Choosing moments to bound the energy of a nine-site piece of the triangular lattice in the extended Hubbard model

The sites, with one orbital each, lie on a triangular grid:

   1   2   3   4   5   6
 7   8           9

The 11 nearest-neighbour bonds are 1–2–3–4–5–6, 7–8, 1–7, 1–8, 2–8, 4–9 and 5–9. The Hamiltonian is H = −t Σ hᵢⱼ + U Σ nᵢ↑nᵢ↓ + V Σ (nᵢ − 1)(nⱼ − 1), where hᵢⱼ = Σσ (c†ᵢσ cⱼσ + h.c.) hops along a bond. Here t = 1, U = 4 and V = 1 on the bonds, so energies are in units of t.

E₀ is the lowest energy of this finite lattice model with five electrons. Which of 11 families of constraints raise a lower bound on it most cheaply?

Bounds are rounded outwards (lower ones down, upper ones up), and in the table of candidates, shares between 1.5% and 2% are rounded down. Unless stated otherwise, gaps and percentages come from the printed numbers.

The one-electron levels are −2.676, −2.283, −0.894, −0.248, 0.404, 1, 1.248, 1.500 and 1.949, so five free electrons leave an open shell, with one in the orbital at −0.894, at a total of −10.81. With the interaction, the best determinant found gives E₀ ≤ −7.840, and a Lanczos vector of spin 1/2 over 3024 determinants gives E₀ ≤ −8.352. Their difference, 0.512, serves as the correlation energy.

A ground state chosen with total Sᶻ = ½ makes the matrix ⟨A†B⟩ positive semidefinite for A, B in any list of operators, and has ⟨A†(Σnᵢ − 5)⟩ = ⟨A†(Sᶻ − ½)⟩ = 0, so the least ⟨H⟩ under these conditions is a lower bound. The first list has 1, cᵢσ, nᵢ, nᵢ↑nᵢ↓, cᵢ↑cᵢ↓, the spins Sᵢ and their adjoints. Operators that lead to an impossible sector are set to annihilate the state. Averaging over the symmetry (1↔8) leaves 398 unknown moments, and the bound is −10.744. No state has the optimal moments found. They make site 5 empty, single and double with probabilities p₀ = 0.176, p₁ = 0.824 and p₂ = 0.000, for which Cauchy–Schwarz limits √(⟨h₄₅⟩² + ⟨h₅₆⟩² + ⟨h₅₉⟩²) to √(8p₁)(√p₀ + √p₂) = 1.08, yet they have √(1.206² + 0.737² + 1.166²) = 1.83.

At site 1 the equations of motion are
  [c₁↑, H] = −c₂↑ − c₇↑ − c₈↑ + 4n₁↓c₁↑ + φc₁↑,
  [n₁↓c₁↑, H] = 4n₁↓c₁↑ + φn₁↓c₁↑ − (n₁↓c₂↑ − S⁻₁c₂↓ + c†₂↓c₁↑c₁↓) − (n₁↓c₇↑ − S⁻₁c₇↓ + c†₇↓c₁↑c₁↓) − (n₁↓c₈↑ − S⁻₁c₈↓ + c†₈↓c₁↑c₁↓),
where φ = (n₂ − 1) + (n₇ − 1) + (n₈ − 1) is the potential of the other sites.
They suggest some of these 11 candidates, each taken together with adjoints, spin-rotated images and i ↔ j:
- Hubbard operators: nᵢ↓cᵢ↑ on the 9 sites
- hops: Σσ c†ᵢσ cⱼσ on the 11 bonds
- spin-flip hops: c†ᵢ↑cⱼ↓ on the 11 bonds
- spin-dressed electrons: Sᶻᵢcⱼ↑ + S⁻ᵢcⱼ↓ on the 11 bonds
- pair-dressed holes: c†ⱼ↓cᵢ↑cᵢ↓ on the 11 bonds
- electron triples: cᵢ↑cᵢ↓cⱼ↑ on the 11 bonds
- distant spin dressings: Sᶻᵢcₖ↑ + S⁻ᵢcₖ↓ on the 8 pairs i, k two bonds apart
- distant pair dressings: c†ₖ↓cᵢ↑cᵢ↓ on the 8 pairs i, k two bonds apart
- two-site density matrices: ρ ⪰ 0 on the 11 bonds
- three-site density matrices: ρ ⪰ 0 on the 12 connected triples
- stationarity conditions: ⟨[H, A†B]⟩ = 0, true of any eigenstate, for A and B of the form cᵢ↑ or nᵢ↓cᵢ↑

Each round tries every candidate left. The table gives the share of the remaining gap that it closes, and in brackets the moments that it adds. Of those that close at least 2% and a third of the round's largest share, the best per added moment is kept. A row ends when its family is kept. We stop after six rounds. Figures for sets whose bounds aren't printed use unrounded values.

candidate | round 1 | round 2 | round 3 | round 4 | round 5 | round 6
Hubbard operators | 46% (172) | 33% (120)
hops | 48% (277) | 62% (243) | 60% (243)
spin-flip hops | 16% (504) | 4% (470) | 5% (470) | 46% (534)
spin-dressed electrons | 0.4% (552) | 14% (500) | 33% (702) | 41% (667) | 28% (606)
pair-dressed holes | 41% (482) | 25% (448) | 6% (662) | 22% (634) | 12% (594) | 25% (985)
electron triples | 0% (388) | 0% (352) | 0% (352) | 0.3% (331) | 1% (298) | 2% (284)
distant spin dressings | 1% (396) | <0.1% (396) | 6% (526) | 10% (520) | 6% (464) | 8% (865)
distant pair dressings | 8% (345) | 5% (345) | 12% (489) | 4% (483) | 1.7% (477) | 4% (851)
two-site density matrices | 40% (52)
three-site density matrices | 79% (1606) | 66% (1554) | 67% (1512) | 62% (1421) | 50% (1278) | 50% (1116)
stationarity conditions | 0% (226) | 0% (226) | 0% (226) | 1% (217) | 1% (208) | 0.4% (208)

round | added | moments | largest block | seconds for the kept set | E₀ ≥ | gap/correlation energy
1 | two-site density matrices | 450 | 23 | 0.3 | −9.794 | 282%
2 | Hubbard operators | 570 | 23 | 0.3 | −9.324 | 190%
3 | hops | 813 | 40 | 0.5 | −8.742 | 76%
4 | spin-flip hops | 1347 | 57 | 1.3 | −8.562 | 41%
5 | spin-dressed electrons | 1953 | 57 | 2.9 | −8.504 | 30%
6 | three-site density matrices | 3069 | 57 | 15 | −8.428 | 15%

The spin-dressed electrons work together with the two-site density matrices: they raise the bound by 0.008 in round 1, but by 0.196 in round 2. Once the Hubbard operators are in, the gain from pair-dressed holes falls from 0.354 to 0.059. Leaving one family out of the final set multiplies its gap by 1.00 (two-site density matrices), 1.38 (Hubbard operators), 2.5 (hops), 1.15 (spin-flip hops), 1.38 (spin-dressed electrons) and 2.0 (three-site density matrices).

Here are some uncertified moments of the optima found, beside the symmetry-averaged trial state's. Some spin correlations are left out.

moment | round 1 | round 2 | round 6 | trial state
⟨n₁⟩ | 0.601 | 0.617 | 0.633 | 0.643
⟨n₂⟩ | 0.639 | 0.616 | 0.582 | 0.567
⟨n₃⟩ | 0.506 | 0.475 | 0.595 | 0.608
⟨n₄⟩ | 0.655 | 0.650 | 0.642 | 0.632
⟨n₅⟩ | 0.761 | 0.781 | 0.791 | 0.799
⟨n₆⟩ | 0.291 | 0.299 | 0.199 | 0.182
⟨n₇⟩ | 0.516 | 0.488 | 0.465 | 0.458
⟨n₁↑n₁↓⟩ | 0.038 | 0.054 | 0.057 | 0.060
⟨n₂↑n₂↓⟩ | 0.009 | 0.036 | 0.044 | 0.044
⟨n₃↑n₃↓⟩ | 0.000 | 0.008 | 0.013 | 0.013
⟨n₄↑n₄↓⟩ | 0.023 | 0.049 | 0.057 | 0.057
⟨n₅↑n₅↓⟩ | 0.043 | 0.074 | 0.094 | 0.099
⟨n₆↑n₆↓⟩ | 0.000 | 0.0004 | 0.001 | 0.002
⟨n₇↑n₇↓⟩ | 0.006 | 0.017 | 0.021 | 0.022
⟨h₁₂⟩ | 0.895 | 0.853 | 0.826 | 0.813
⟨h₁₇⟩ | 0.981 | 0.972 | 0.968 | 0.986
⟨h₁₈⟩ | 1.104 | 1.147 | 1.201 | 1.223
⟨h₂₃⟩ | 0.887 | 0.812 | 0.846 | 0.836
⟨h₃₄⟩ | 0.886 | 0.752 | 0.703 | 0.656
⟨h₄₅⟩ | 1.004 | 1.046 | 1.131 | 1.158
⟨h₄₉⟩ | 0.963 | 1.000 | 0.971 | 0.976
⟨S₁·S₂⟩ | – | – | −0.084 | −0.077
⟨S₁·S₇⟩ | – | – | −0.107 | −0.113
⟨S₁·S₈⟩ | – | – | −0.198 | −0.205
⟨S₂·S₃⟩ | – | – | −0.052 | −0.039
⟨S₃·S₄⟩ | – | – | −0.065 | −0.054
⟨S₄·S₅⟩ | – | – | −0.190 | −0.196

With the multipliers checked in interval arithmetic, the families kept give −8.428 ≤ E₀ ≤ −8.352. For other values of V, here is the bracket with the first list and Hubbard operators, and the share of it that one more family closes. Families that would need 1800 moments or more in the original model are left out.

V | 0 | 0.5 | 2 | 4
E₀ ≤ | −9.018 | −8.625 | −8.172 | −9.562
E₀ ≥ | −9.449 | −9.487 | −10.550 | −15.202
hops | 0% | 33% | 54% | 46%
spin-flip hops | 3% | 10% | 12% | 14%
spin-dressed electrons | 74% | 36% | 7% | 8%
pair-dressed holes | 39% | 21% | 12% | 14%
electron triples | 0% | 11% | 18% | 40%
distant spin dressings | 38% | 15% | 2% | 2%
distant pair dressings | 16% | 22% | 12% | 16%
two-site density matrices | 30% | 28% | 32% | 57%
stationarity conditions | 22% | 0% | 0% | 0%